Weighted clusters for the spin-1/2 XY model on the J₁–J₂–J₃ triangular lattice, J = (1, 0.4, 0.5), Δ = 0

Spins 1/2 sit on the infinite J₁–J₂–J₃ triangular lattice. Its 2D cell has one site (A), and A(1,0) is A shifted by (1,0) cells. Each cell's nine bonds form three symmetry classes:
class 1, J₁ = 1: A–A(1,0), A–A(0,1), A–A(1,−1) (first neighbours, making a connected net)
class 2, J₂ = 0.4: A–A(1,1), A–A(2,−1), A–A(1,−2) (second neighbours, making separate nets)
class 3, J₃ = 0.5: A–A(2,0), A–A(0,2), A–A(2,−2) (third neighbours, making separate nets)
H = Σ J (SˣᵢSˣⱼ + SʸᵢSʸⱼ + Δ SᶻᵢSᶻⱼ) counts each bond once, with Δ = 0 and ħ = 1. Bound the ground-state energy per site, e.

Bounds are rounded outwards (lower ones down, upper ones up), and a tiny safety margin can shift even round values. Gaps and percentages come from the printed numbers.

Let t₁, t₂, t₃ be the means of ⟨SˣSˣ + SʸSʸ⟩ over each class and z₁, z₂, z₃ those of ⟨SᶻSᶻ⟩ over each class. Then e = 3t₁ + 1.2 t₂ + 1.5 t₃. One bond splits by its total Sᶻ, with levels −0.5, 0.5, 0 in class 1; −0.2, 0.2, 0 in class 2; −0.25, 0.25, 0 in class 3. Term by term, e ≥ −3 × 0.5 − 3 × 0.2 − 3 × 0.25 = −2.8500.

Any state bounds e from above. These repeat a unit along the given cell vectors, perhaps with commuting or disjoint gates on top, so that interval arithmetic can evaluate them on the infinite lattice.
optimized unit | repeated by | e ≤
nine unentangled spins | (4,−5) (1,1) | −0.2872
nine spins with 81 commuting gates exp(−iθSᶻSᶻ), one a bond, in local axes | (4,−5) (1,1) | −0.3313
one 16-site cluster | (4,−4) (2,2) | −0.3324
one 16-site cluster joined by three 4-site gates | (4,−4) (2,2) | −0.3428

For Anderson's cluster bound, spread one cell's total couplings, 3 for t₁, 1.2 for t₂, 1.5 for t₃, 0 for z₁, 0 for z₂ and 0 for z₃, over the matching terms in a cluster, to make an operator W. Averaged over its symmetry copies, ⟨W⟩ = e in the ground state, so e ≥ λ for its lowest eigenvalue λ. The weights can be tuned, and other terms added with weights that cancel over equivalent places, since neither changes that average. These are six of 50 clusters tried with tuned weights, each the best trade-off of bound and simplicity in its size range, except V, picked as a weaker contrast:
I, a 5-site simplex: A, A(1,0), A(−1,0), A(0,−1), A(1,−2)
II, a 6-site simplex with one of its 30 neighbours: A, A(1,0), A(−1,0), A(0,−1), A(1,−1), A(1,−2), A(−1,−2)
III, a 5-site simplex with four of its 30 neighbours: A, A(1,0), A(−1,0), A(0,1), A(0,−1), A(1,−1), A(−1,1), A(1,1), A(−1,−1)
IV, a 5-site simplex with seven of its 28 neighbours: A, A(1,0), A(−1,0), A(0,−1), A(1,−1), A(1,−2), A(0,1), A(−1,1), A(−1,−1), A(2,−1), A(1,1), A(−2,1)
V, a 6-site simplex with six of its 31 neighbours: A, A(0,1), A(2,0), A(1,1), A(1,−1), A(2,−1), A(0,−1), A(−1,1), A(0,2), A(2,1), A(3,−1), A(2,−2)
VI, a tetrahedron with ten of its 26 neighbours: A, A(1,0), A(0,1), A(1,1), A(2,−1), A(−1,2), A(2,0), A(1,−1), A(−1,1), A(0,2), A(−1,0), A(0,−1), A(2,1), A(1,2)

The table has certified lower bounds on e, with the number of free weights in brackets. The gap is from a row's best bound to the best trial state's energy, relative to that energy's magnitude, 0.3428.
cluster | sites | bonds by class | equal weights | tuned weights | added pair terms | added four-site terms | gap | seconds
I | 5 | 5+2+3 | −0.6525 | −0.6058 (6) | none free | −0.6057 (9) | 77% | 0.1
II | 7 | 9+4+5 | −0.6413 | −0.5428 (16) | none free | −0.5315 (78) | 55% | 0.5
III | 9 | 16+8+7 | −0.5220 | −0.4647 (16) | none free | −0.4436 (149) | 29% | 3
IV | 12 | 22+15+13 | −0.4843 | −0.4239 (48) | −0.4233 (60) | not run | 23% | 11
V | 12 | 18+12+15 | −0.5349 | −0.4753 (6) | none free | −0.4666 (50) | 36% | 7
VI | 14 | 29+19+16 | −0.4675 | −0.4114 (34) | −0.4108 (44) | not run | 20% | 21
On VI, tuned weights close 45% of the gap from −0.4675 and added pair terms 0.48%. The 9 sites of III beat the 12 of V by 0.023.

Number the sites of I from 1 to 5. Each row's terms share its weight evenly.
for | terms | equal weight | mean in a ground state of that W | tuned weight
t₁ | 1–2, 4–5 | 1.2 | −0.287 | 1.212
t₁ | 1–3, 3–4 | 1.2 | −0.287 | 1.058
t₁ | 1–4 | 0.6 | 0.178 | 0.73
t₂ | 1–5, 2–4 | 1.2 | −0.287 | 1.2
t₃ | 2–3, 3–5 | 1 | 0.183 | 1
t₃ | 2–5 | 0.5 | 0.183 | 0.5
z₁ | 1–2, 4–5 | 0 | −0.129 | −0.024
z₁ | 1–3, 3–4 | 0 | −0.129 | 0.061
z₁ | 1–4 | 0 | 0.072 | −0.037
z₂ | 1–5, 2–4 | 0 | −0.129 | 0
z₃ | 2–3, 3–5 | 0 | 0.067 | 0.001
z₃ | 2–5 | 0 | 0.067 | −0.001
Equal weights let t₁ be −0.287 on 1–3 but 0.178 on the equivalent 1–4. Tuning gives these two terms the weights 0.53 and 0.73, and both means become −0.103 in a mixture of the tuned W's lowest states. For total Sᶻ = 1/2, 3/2, 5/2, W's lowest levels are −0.6060, −0.3558, 0.0000. With these rounded weights, interval Cholesky factorization proves W ≥ −0.6061, so e ≥ −0.6061. The table's −0.6058 comes from a separate certificate, with the weights tuned to seven decimals.

The best lower bound is the table's entry for VI with added pair terms, whose certificate isn't printed. So −0.4108 ≤ e ≤ −0.3428, which is 0.0556 to 0.1236 below the unentangled state's −0.2872.
uncertified mean | optimum of cluster VI | best trial state | difference × coefficient in e
t₁ | −0.0882 | −0.1085 | −0.0609
t₂ | 0.0372 | 0.0732 | 0.0432
t₃ | −0.1272 | −0.0700 | 0.0858
z₁ | −0.0333 | −0.0308 | 0.0000
z₂ | 0.0174 | 0.0049 | 0.0000
z₃ | −0.0450 | −0.0031 | 0.0000
The last column adds up to 0.0681, which differs from cluster VI's gap of 0.0680 owing to rounding.

Retuning cluster IV, without added terms, at other values of Δ gives these bounds, beside some of its uncertified means:
Δ | e ≥ | z₁ | z₂ | z₃
−0.6 | −0.8551 | 0.25 | 0.25 | 0.25
−0.4 | −0.5701 | 0.25 | 0.25 | 0.25
−0.2 | −0.3922 | −0.03 | 0.01 | −0.04
0.2 | −0.4583 | −0.04 | 0.02 | −0.05
0.4 | −0.4946 | −0.04 | 0.02 | −0.05
0.8 | −0.5712 | −0.05 | 0.02 | −0.05
Used as a trial state at another Δ, the original ground state has energy e + (3z₁ + 1.2 z₂ + 1.5 z₃)(Δ), which can't be below that row's bound. Since e ≤ −0.3428, Δ = 0.8 gives 3z₁ + 1.2 z₂ + 1.5 z₃ ≥ (−0.5712 + 0.3428)/0.8 ≥ −0.286 and Δ = −0.2 gives 3z₁ + 1.2 z₂ + 1.5 z₃ ≤ (−0.3922 + 0.3428)/(−0.2) ≤ 0.247.